# Bounds from the two-particle reduced Hamiltonian: 7 electrons in 6 orbitals of HOO···H···OOH with H1 1.08 Å from O2 and 1.36 Å from O5

The reacting complex HOO···H···OOH, with H1 1.08 Å from O2 and 1.36 Å from O5, in a straight line. Bond lengths in Å: O2–O3 1.42. We keep 7 electrons in 6 localized ROHF/6-31G orbitals of the doublet, and freeze the other 28. Filled in the mean field: 1 = σ(H1–O2), 2 = σ(O2–O3), 3 = p(O2). Half filled: 4 = p(O5). Empty: 5 = σ*(O2–O3), 6 = σ*(H1–O2). Only the repulsion integrals that round to at least 20 millihartree in size are kept, and the mean field of the others is included in h.

H = Σ h_pq E_pq + ½ Σ (pq|rs) (E_pq E_rs − δ_qr E_ps), where E_pq = a†_p↑ a_q↑ + a†_p↓ a_q↓. It is defined by these rounded integrals, in units of 5 millihartree, with h_pq = h_qp and (pq|rs) = (qp|rs) = (rs|pq). Any others are zero.
h11 = −858, h22 = −760, h33 = −765, h44 = −406, h55 = −632, h66 = −557, h12 = −56, h15 = −15, h16 = 113, h25 = −127, h34 = 3, h56 = 8
(11|11) = 169, (11|22) = 103, (11|33) = 133, (11|44) = 53, (11|55) = 109, (11|66) = 135, (22|22) = 143, (22|33) = 111, (22|44) = 38, (22|55) = 138, (22|66) = 82, (33|33) = 157, (33|44) = 42, (33|55) = 117, (33|66) = 103, (44|44) = 156, (44|55) = 38, (44|66) = 73, (55|55) = 142, (55|66) = 86, (66|66) = 135
(12|12) = 6, (13|13) = 13, (15|15) = 7, (16|16) = 34, (23|23) = 6, (25|25) = 45, (35|35) = 6, (36|36) = 4
(11|12) = 4, (11|16) = −22, (11|25) = 33, (22|12) = 9, (22|15) = 8, (22|16) = −21, (33|12) = 4, (33|16) = −33, (33|25) = 36, (33|34) = −4, (44|16) = 11, (55|12) = 6, (55|15) = 6, (55|16) = −25, (66|16) = 4, (66|25) = 23, (66|26) = −4
(12|15) = 6, (13|36) = −6, (15|56) = −4, (16|25) = −14, (23|35) = 5

Proved bounds are rounded outwards, and the gaps between them come from the printed numbers. Means, estimates and other approximate numbers below are rounded one at a time, so a list of them can miss its exact total in the last digit, and one that shows as zero may just be small. The bounds and gains that are used to compare choices come from unrounded coefficients, so a proof with rounded ones can differ from them. Choices that are combined are tuned again together, so their gains do not simply add.

The aim is to bound the lowest energy E of 7 electrons from below, with a proof that diagonalizes only a two-particle matrix.

## A trial state

H is small enough to diagonalize numerically, so we use the ground state and its energy to choose a short trial state, allowing up to nine configurations and 36 determinants in all. For an upper bound, mix these configurations, where |222↑00⟩ means a†_1↑ a†_1↓ a†_2↑ a†_2↓ a†_3↑ a†_3↓ a†_4↑ acting on the vacuum, and so on:
φ1 = |222↑00⟩
φ2 = |202↑20⟩
φ3 = |022↑02⟩
φ4 = |↑↑2↑↓↓⟩ − |↑↓2↑↑↓⟩ − |↓↑2↑↓↑⟩ + |↓↓2↑↑↑⟩
φ5 = |220↑20⟩
φ6 = |002↑22⟩
The determinant |222↑00⟩ has the energy −2·858 − 2·760 − 2·765 − 406 + 169 + 143 + 157 + 4·103 + 4·133 + 2·53 + 4·111 + 2·38 + 2·42 − 2·6 − 2·13 − 2·6 = −3099. By the Slater–Condon rules, the lower triangle of ⟨φi|H + 3099|φj⟩ is
φ1: 0
φ2: 45, 301
φ3: 34, 0, 434
φ4: −56, −56, −56, 1694
φ5: 6, 6, 0, 0, 189
φ6: 0, 34, 45, −56, 0, 729
Take ψ = 100 φ1 − 14 φ2 − 7 φ3 + 3 φ4 − 3 φ5 + φ6. Then ⟨ψ|H + 3099|ψ⟩ = −107220 and ⟨ψ|ψ⟩ = 10291, so E ≤ −3099 − 107220/10291 ≤ −3109.41.

## Putting every pair in the lowest pair state

Each of N particles belongs to N − 1 pairs, so H is the sum over all pairs of M/(N − 1), where M = h(1) + h(2) + (N − 1) v(1, 2) is Coleman's reduced Hamiltonian for two particles, and v is the repulsion. If M's lowest eigenvalue is m, then M − m is a sum of projectors on pair states, each of which contributes the square of an operator that removes a pair. There are N(N − 1)/2 pairs, so E ≥ N m/2.

Write s12 for the singlet pair state of orbitals 1 and 2, t12 for their triplets, and so on. The diagonal of M is 2 h_pp + (N − 1)(pp|pp) for s_pp, and h_pp + h_qq + (N − 1)((pp|qq) ± (pq|pq)) for s_pq and t_pq. All eigenvalues below include the off-diagonal elements too, and were bounded in exact arithmetic.

With N = 7 electrons, the diagonal is
s11 −702, s12 −964, s13 −747, s14 −946, s15 −794, s16 −401, s22 −662, s23 −823, s24 −938, s25 −294, s26 −825, s33 −588, s34 −919, s35 −659, s36 −680, s44 124, s45 −810, s46 −525, s55 −412, s56 −673, s66 −304
t12 −1036, t13 −903, t14 −946, t15 −878, t16 −809, t23 −895, t24 −938, t25 −834, t26 −825, t34 −919, t35 −731, t36 −728, t45 −810, t46 −525, t56 −673
Its lowest singlet and triplet eigenvalues are at least −1068.14 and −1068.16, so E ≥ −3.5·1068.16 = −3738.56.

The same can be done with the 5 holes. The completely filled state has the energy −1852. Holes repel each other as electrons do, and their one-particle matrix is minus the Fock matrix of that state, h′_pq = −h_pq − Σ_r (2 (pq|rr) − (pr|rq)):
h′11 = −317, h′22 = −270, h′33 = −375, h′44 = −238, h′55 = −428, h′66 = −498, h′12 = 23, h′15 = −7, h′16 = 31, h′25 = −46, h′26 = 4, h′34 = 1, h′56 = −8

With N = 5 holes, the diagonal is
s11 42, s12 −151, s13 −108, s14 −343, s15 −281, s16 −139, s22 32, s23 −177, s24 −356, s25 34, s26 −440, s33 −122, s34 −445, s35 −311, s36 −445, s44 148, s45 −514, s46 −444, s55 −288, s56 −582, s66 −456
t12 −199, t13 −212, t14 −343, t15 −337, t16 −411, t23 −225, t24 −356, t25 −326, t26 −440, t34 −445, t35 −359, t36 −477, t45 −514, t46 −444, t56 −582
Its lowest singlet and triplet eigenvalues are at least −612.31 and −604.41, so E ≥ −1852 − 2.5·612.31 = −3382.775.

Holes do better, so go on with holes. The bound is still about 273.4 below the upper bound.

## Limits on how the pairs can be distributed

From now on let s12 and t12 also stand for the mean numbers of hole pairs in those states, and n1 for the mean number of holes in orbital 1. Counting pairs gives 4 n1 = 2 s11 + Σ_q (s1q + t1q), over q ≠ 1. The bound lets all 10 pairs sit in one state, which fermions can't do. None of these quantities can be negative:
- 4 − Σ s, summed over all singlet states, which is half the excess of the total spin squared over its least value.
- 1 − n_p + s_pp, 2 − n_p − n_q + 2 s_pq and 6 − 3 n_p − 3 n_q + 2 t_pq, from squaring the operators that add a pair of holes (the D condition).
- n_p − 2 s_pp, n_p + s_pq − t_pq and 3 n_p − 3 s_pq − t_pq, from squaring the operators that flip a spin in p, or move a particle from p to q without or with a spin matrix (the G condition).
Subtracting any positive multiples of them from H only lowers it, and changes only the diagonal of M and a constant. Subtracting x s_pq or x t_pq lowers that element by 4x, and subtracting x n_p lowers each element by x for each of its particles in p.

Optimizing all 103 quantities together shows that they could raise the bound to about −3201.03 (computed, not proved), and we look for a short proof that comes close to that. We add a few quantities at a time, and stop when the rest would close little of the gap to the upper bound.

## Round 1

The bound so far would be reached by about these numbers of pairs, after sharing out any under 0.1 among the rest:
s15 = 0.41, s26 = 0.3, s56 = 9.29
They imply n ≈ (0.10, 0.08, 0.00, 0.00, 2.43, 2.40), against (0.01, 0.04, 0.00, 1.00, 1.96, 1.99) in ψ. That puts more than two holes in orbitals 5 and 6. By itself a quantity can help only if it is negative for these numbers, and it can be used most heavily if it is nearly zero in ψ. Each table has a selection of the quantities not yet subtracted. Of those that are clearly negative, it has up to seven that are most negative compared with their effect on M, and any with Σ s. Of those that are clearly positive, it has the one that is smallest in ψ. The last column is what each quantity would add alone, with the best multiples (computed, not proved).

| quantity | for these numbers | in ψ | gain |
| --- | --- | --- | --- |
| 4 − Σ s | −6.00 | 0.00 | 11.8 |
| 1 − n4 + s44 | 1.00 | 0.00 | 0.0 |
| 1 − n5 + s55 | −1.43 | 0.02 | 104.0 |
| 1 − n6 + s66 | −1.40 | 0.00 | 39.8 |
| 6 − 3 n1 − 3 n5 + 2 t15 | −1.58 | 0.12 | 36.2 |
| 6 − 3 n5 − 3 n6 + 2 t56 | −8.47 | 0.01 | 8.9 |
| 3 n5 − 3 s56 − t56 | −20.60 | 0.03 | 64.1 |
| 3 n6 − 3 s56 − t56 | −20.68 | 0.12 | 44.7 |

Optimizing these together, and leaving out those that add little, leads us to subtract
60.7(1 − n5 + s55) + 8.2(6 − 3 n1 − 3 n5 + 2 t15) + 13.6(3 n5 − 3 s56 − t56)

This leaves the constant 109.9 to pay, and the diagonal of M becomes
s11 91.2, s12 −126.4, s13 −83.4, s14 −318.4, s15 −211.9, s16 −114.4, s22 32, s23 −177, s24 −356, s25 78.5, s26 −440, s33 −122, s34 −445, s35 −266.5, s36 −445, s44 148, s45 −469.5, s46 −444, s55 −441.8, s56 −374.3, s66 −456
t12 −174.4, t13 −187.4, t14 −318.4, t15 −333.5, t16 −386.4, t23 −225, t24 −356, t25 −281.5, t26 −440, t34 −445, t35 −314.5, t36 −477, t45 −469.5, t46 −444, t56 −483.1
Its lowest singlet and triplet eigenvalues are at least −517.11 and −517.12, so E ≥ −1852 − 2.5·517.12 − 109.9 = −3254.7.

## Round 2

The bound so far would be reached by about these numbers of pairs, after sharing out any under 0.1 among the rest:
s11 = 0.11, s22 = 0.1, s26 = 0.14, s55 = 0.94, s66 = 1.18, t16 = 0.11, t26 = 1.55, t56 = 5.87
They imply n ≈ (0.08, 0.47, 0.00, 0.00, 1.94, 2.51).

| quantity | for these numbers | in ψ | gain |
| --- | --- | --- | --- |
| 4 − Σ s | 1.53 | 0.00 | 0.0 |
| 6 − 3 n1 − 3 n6 + 2 t16 | −1.55 | 0.00 | 7.5 |
| 6 − 3 n2 − 3 n5 + 2 t25 | −1.23 | 0.01 | 6.4 |
| 6 − 3 n3 − 3 n6 + 2 t36 | −1.52 | 0.04 | 3.8 |
| 6 − 3 n4 − 3 n6 + 2 t46 | −1.52 | 0.02 | 7.1 |
| 2 − n5 − n6 + 2 s56 | −2.45 | 0.00 | 38.5 |
| n5 + s56 − t56 | −3.93 | 0.01 | 38.6 |
| n6 + s56 − t56 | −3.36 | 0.04 | 28.0 |

Optimizing these together with the ones subtracted earlier, and leaving out those that add little, leads us to subtract, in all,
42.5(1 − n5 + s55) + 7.3(6 − 3 n2 − 3 n5 + 2 t25) + 4.7(6 − 3 n4 − 3 n6 + 2 t46) + 9.5(n5 + s56 − t56) + 11.2(3 n5 − 3 s56 − t56)

This leaves the constant 114.5 to pay, and the diagonal of M becomes
s11 42, s12 −129.1, s13 −108, s14 −328.9, s15 −259.7, s16 −124.9, s22 75.8, s23 −155.1, s24 −320, s25 77.2, s26 −404, s33 −122, s34 −430.9, s35 −289.7, s36 −430.9, s44 176.2, s45 −478.6, s46 −415.8, s55 −415.4, s56 −450.2, s66 −427.8
t12 −177.1, t13 −212, t14 −328.9, t15 −315.7, t16 −396.9, t23 −203.1, t24 −320, t25 −341.2, t26 −404, t34 −430.9, t35 −337.7, t36 −462.9, t45 −478.6, t46 −453.4, t56 −463.8
Its lowest singlet and triplet eigenvalues are at least −495.71 and −495.76, so E ≥ −1852 − 2.5·495.76 − 114.5 = −3205.9.

## Where the slack is

As we saw, all the quantities together give about −3201.03. They only change the diagonal of M. The full D, Q and G conditions, whose squares also mix different orbitals, would give about −3110.25 with the same limit on the spin (both computed, not proved).

The lower bound is at most 96.49 below the upper bound. Evaluating each nonnegative part in ψ shows where that slack lies.

| part | slack |
| --- | --- |
| 42.5(1 − n5 + s55) | 0.85 |
| 7.3(6 − 3 n2 − 3 n5 + 2 t25) | 0.04 |
| 4.7(6 − 3 n4 − 3 n6 + 2 t46) | 0.09 |
| 9.5(n5 + s56 − t56) | 0.11 |
| 11.2(3 n5 − 3 s56 − t56) | 0.38 |
| the pairs above the lowest eigenvalue of M | 95.01 |
| rounding of the total and of the rows above | 0.01 |

## Result

So −3205.90 ≤ E ≤ −3109.41 is proved for this Hamiltonian. The window is 96.49 wide (about 482 millihartree). Diagonalizing in floating point gives E ≈ −3109.83, which isn't part of the proof.